A donor in a parabolic dot and a magnetic field

The confinement has ω_x = 4, ω_y = 4 and ω_z = 4, and B = 1 lies along z. In effective atomic units and without spin, H = ½(p + A)² + 8x² + 8y² + 8z² − 1/r, with A = (−½y, ½x, 0). Enclose E, the lowest level with L_z = m = −2 and even parity under z → −z, in the 3D continuum.

Bounds, including intermediate ones, are rounded outwards (lower ones down, upper ones up). Gaps and percentages come from the printed numbers.

In this sector H = H₀ − 1/r with H₀ = ½p² + 8.125ρ² + 8z² − 1, where ρ² = x² + y². Its transverse frequency is 4.031. Its spectrum in the sector starts at E₀ = 3·4.031 + 0.5·4 − 1 ≈ 13.09.

Dropping the harmonic terms leaves the Coulomb level n = 3, so E ≥ −1/18 − 1. By the diamagnetic inequality, 0.13(p + A)² − 1/r ≥ −0.5/0.26. The rest of H is at least 11.362, so E ≥ 9.438. The tangent 8.125ρ² ≥ 7.999 − 1.96875/ρ² turns |m| = 2 into 0.25 and n into 1.25, so dropping the well in z, E ≥ 6.679. Giving 0.043p² to the attraction puts its level n = 3 at −(1/18)/0.086. Then H₀ − 0.043p² starts at 14.093·√0.914 − 1 ≥ 12.473. Together, E ≥ 11.827. From above, the trial function r² e^(−λr) with nℓ = 3d has ⟨H⟩ = 0.5λ² − (1/3)λ − 1 + 113.5/λ², and λ = 4 gives E ≤ 12.761.

To prove E ≥ ε, show that H − ε has no negative eigenvalue. For a share t of the kinetic energy, write H − ε = [t(p² + λ²)/2 − 1/r] + W. The bracket is diagonal in the Sturmians, which are Coulomb functions with the common exponent λ and ⟨1/r⟩ = 1. Its entries are tλn − 1, with n = radial nodes + ℓ + 1, so only the first few are negative. If W ≥ 0, then W ≥ WP(PWP)⁻¹PW for any projector P (Aronszajn), and with P on a few Sturmians that leaves a finite matrix. For one function φ, with w = ⟨s, Wφ⟩ on each Sturmian s, the determinant changes sign, so that one negative eigenvalue is lifted, if ⟨φ, Wφ⟩ + Σw²/(tλn − 1) < 0. Sturmians left out of a table have w = 0.

Take t = 0.07095, λ = 4.5 and ε = 11.865. Then H₀ − 0.035475p² starts at 14.0934·√0.92905 − 1 ≥ 12.584. That is at least ε + tλ²/2 = 12.58336875, so W ≥ 0. For the single Sturmian φ with nℓ = 3d,
  Wφ = [12.542175/r − 22.99 + 8.125ρ² + 8z²]φ.
The table has each operator's element between s and φ at λ = 1. By scaling, w is their sum with the weights −22.99/4.5 ≈ −5.108889, 8.125/4.5³ ≈ 0.08916324 and 8/4.5³ ≈ 0.08779150, plus 12.542175 for s = φ.
s (nℓ) | overlap | ρ² | z² | w | tλn − 1 | w²/(tλn − 1)
3d | 3 | 36 | 6 | 0.95213 | −0.042175 | −21.495
4d | −√6/2 | −18√6 | −3√6 | 1.6807 | 0.2771 | 10.194
5d | 0 | 36√21/7 | 6√21/7 | 2.4462 | 0.596375 | 10.034
5g | 0 | −30√7/7 | 30√7/7 | −0.015554 | 0.596375 | 4.06e-4
6d | 0 | −9√14/7 | −3√14/14 | −0.49933 | 0.91565 | 0.27230
6g | 0 | 3√70/7 | −3√70/7 | 0.0049186 | 0.91565 | 2.64e-5
The last column and ⟨φ, Wφ⟩ = 0.95213 add up to −0.042 < 0. That lifts the bracket's only negative entry, so E ≥ 11.865.

Now P takes all Sturmians with n ≤ N. The upper bound is Rayleigh–Ritz's in the same shells, with its own λ, and both are checked in interval arithmetic.
N | functions | λ | t | lower | upper | gap/binding | seconds, given λ
3 | 1 | 4.5 | 0.07095 | 11.865 | 12.77 | 0.74 | 0.01
4 | 2 | 6 | 0.0488 | 11.866 | 12.10 | 0.19 | 0.01
5 | 4 | 5 | 0.06224 | 11.8697 | 11.937 | 0.055 | 0.02
7 | 9 | 5 | 0.06222 | 11.8700 | 11.882 | 0.0098 | 0.02
9 | 16 | 6 | 0.04867 | 11.870086 | 11.87070 | 5.0e-4 | 0.02
12 | 30 | 8 | 0.03128 | 11.870094 | 11.8701880 | 7.7e-5 | 0.03
16 | 56 | 8 | 0.03128 | 11.87017889 | 11.87017941 | 4.3e-7 | 0.04
With E₀ ≈ 13.093386622, the binding energy obeys 1.22320721 ≤ E₀ − E ≤ 1.22320774, and relative gaps use its lower end. The earlier lower bounds fall short of the best upper one by 1060% (free atom), 199% (diamagnetic inequality), 424% (tangent), 3.5% (shared kinetic energy) and 0.42% (one-function projection). For a host like GaAs (mass 0.067, permittivity 12.5) the energy unit is 11.7 meV, so this level lies about 14.3 meV below E₀ at 6.75 T.

Keeping only the lowest angular momenta, at N = 12 and the same λ, with t searched afresh:
max ℓ | its weight in ψ at N = 16 (uncertified) | lower | upper
2 | 0.9999944 | 11.86999 | 11.870234
4 | 5.5e-6 | 11.870094 | 11.8701880
6 | 3.2e-11 | 11.870094 | 11.8701880
8 | <1e-12 | 11.870094 | 11.8701880

The best Ritz function's moments (uncertified), with the first trial's in brackets, are ⟨1/r⟩ ≈ 1.24 (1.33), ⟨ρ²⟩ ≈ 0.712 (0.750) and ⟨z²⟩ ≈ 0.120 (0.125).

Other levels, bounded the same way:
sector | level | lower | upper | level − E ≥ | ≤
m = 0, even in z | 1 | 3.5956 | 3.5958 | −8.2746 | −8.2743
m = 0, odd in z | 1 | 8.4870 | 8.4872 | −3.3832 | −3.3829
m = −1, even in z | 1 | 8.0158 | 8.0160 | −3.8544 | −3.8541

Varying B:
B | E₀ | binding at least | at most
0.35 | 13.66 | 1.2196 | 1.2197
0.7 | 13.35 | 1.2211 | 1.2213
1 | 13.09 | 1.2232 | 1.2233
1.4 | 12.78 | 1.2269 | 1.2272